A three-state model of the C2–F6 spin correlation in 2-fluorofuran, bounded by hand

2-Fluorofuran, C₄H₃FO, is the planar ring O–C(F)–CH–CH–CH, numbered 1 to 5 in that order, with F6 on C2. The ring atoms lie on a circle in the yz plane, with z pointing from its centre to O1 and numbers increasing from +z towards +y, and outside bonds are radial. It has O1–C2 = 1.32, C2–C3 = 1.37, C3–C4 = 1.44, C4–C5 = 1.37, C5–O1 = 1.36, C2–F6 = 1.31 and C–H = 1.09 Å. Take the Coulomb Hamiltonian Ĥ of 8 π electrons (36 more are frozen) in 6 orbitals: π₁² π₂² π₃² π₄² of Hartree–Fock (RHF) in cc-pVDZ, and the 2 virtual π combinations closest to the STO-3G space. A is the C2–F6 spin correlation, the scalar product of the π spins on the two atoms. Atomic orbitals are the valence STO-3G functions, projected on the active orbitals and Löwdin-orthogonalized.

Keep only the RHF determinant Φ and the normalized parts π₄² → π₅² of ĤΦ and π₁ → π₅ of AΦ. In that order, rounding defines a finite model. With rows separated by semicolons, the energy above Φ's, in 0.01 Eh, is
H = [0, 8, 0; 8, 62, 2; 0, 2, 75],
and A = −0.02386 + 0.001B, with
B = [0, −15, 55; −15, −13, 51; 55, 51, −89].
Enclose ⟨B⟩ in the lowest eigenvector ψ of H, whose eigenvalue is E₀. Bounds are rounded outwards.

The bounds on s² and 2sΔ, and the second proof's energy U, are rounded up before they are used. Widths and the percentage come from the printed numbers.

Without its first row and column, H has Gershgorin discs that start at 62 − 2 = 60 and 75 − 2 = 73. By interlacing, its second eigenvalue is at least β = 60. The discs of B give −195 ≤ B ≤ 70. A trial vector with mean energy U and variance σ² is within an angle of ψ whose sine s obeys s² ≤ σ²/(σ² + (β − U)²). If B has mean b and variance Δ² in it, splitting ψ along and across it gives b − 2sΔ − s²(b + 195) ≤ ⟨B⟩ ≤ b + 2sΔ + s²(70 − b).

Φ itself has U = b = 0, σ² = 8² = 64 and Δ² = 15² + 55² = 3250. So s² ≤ 64/(64 + 60²) ≈ 0.0175, 2sΔ ≤ 15.1, and ⟨B⟩ lies in [−19, 17].

First-order perturbation theory gives (1, −8/62, 0/75), and 20 times that rounds to v = (20, −3, 0). Then v·v = 409, Hv = (−24, −26, −6) and Bv = (45, −261, 947), so U = −402/409 ≈ −0.98289, σ² = 1288/409 − U² ≈ 2.1831, b = 1683/409 ≈ 4.115 and Δ² = 966955/409 − b² ≈ 2347. So s² ≤ 2.1831/(2.1831 + 60.983²) ≈ 0.000587, 2sΔ ≤ 2.35, and ⟨B⟩ lies in [1.6, 6.6].

Correcting each entry but the first by its residual over H_ii − U gives (20, −3 + 28.9/63, 6/76), and 5 times that rounds to v = (100, −13, 0). Then v·v = 10169, Hv = (−104, −6, −26) and Bv = (195, −1331, 4837), so U = −10322/10169 ≈ −1.015046, σ² = 11528/10169 − U² ≈ 0.10332, b = 36803/10169 ≈ 3.619 and Δ² = 25206155/10169 − b² ≈ 2466. So s² ≤ 0.10332/(0.10332 + 61.015²) ≈ 2.78×10⁻⁵, 2sΔ ≤ 0.524, and ⟨B⟩ lies in [3.0, 4.2].

Correcting each entry but the first by its residual over H_ii − U gives (100, −13 + 19.2/63, 26/76), and 5 times that rounds to v = (500, −63, 2). Then v·v = 253973, Hv = (−504, 98, 24) and Bv = (1055, −6579, 24109), so U = −258126/253973 ≈ −1.01635213, σ² = 264196/253973 − U² ≈ 0.0072807, b = 990195/253973 ≈ 3.899 and Δ² = 625640147/253973 − b² ≈ 2448. So s² ≤ 0.0072807/(0.0072807 + 61.016²) ≈ 1.96×10⁻⁶, 2sΔ ≤ 0.139, and ⟨B⟩ lies in [3.75, 4.04].

A second proof needs no gap. If H + λB − L is positive, its mean in ψ gives λ⟨B⟩ ≥ L − E₀ ≥ L − U, with U = −1.01635 from the last v. Each L is just under the lowest eigenvalue of H + λB, found numerically, at the best of 12 round λ of each sign. For λ = 0.002 and L = −1.00887 that matrix is [1.00887, 7.97, 0.11; 7.97, 62.98287, 2.102; 0.11, 2.102, 75.83087]. Eliminating from the last row up, exactly but shown rounded, leaves [1.00871, 7.966951; 7.966951, 62.924603], and finally 1.00871 − 7.966951²/62.924603 ≈ 6×10⁻⁶. All pivots are positive, so ⟨B⟩ ≥ (−1.00887 + 1.01635)/0.002 = 3.74.

For λ = −0.002 and L = −1.02432 that matrix is [1.02432, 8.03, −0.11; 8.03, 63.05032, 1.898; −0.11, 1.898, 76.20232]. Eliminating from the last row up, exactly but shown rounded, leaves [1.024161, 8.03274; 8.03274, 63.003046], and finally 1.024161 − 8.03274²/63.003046 ≈ 6×10⁻⁶. All pivots are positive, so ⟨B⟩ ≤ (−1.02432 + 1.01635)/(−0.002) = 3.985.

The second proof's interval is 1.2 times narrower than the first proof's best. Together they put ⟨B⟩ in [3.75, 3.985], and this model's ⟨A⟩ in [−0.02011, −0.019875]. Diagonalization (uncertified) gives E₀ = −1.01646, a second eigenvalue of 62.7 against β = 60, and ⟨B⟩ = 3.863, of whose size the width is 6.1%. With all ¹A′ states of these orbitals, ⟨A⟩ would be −0.0187; the bounds cover neither the truncation nor the rounding.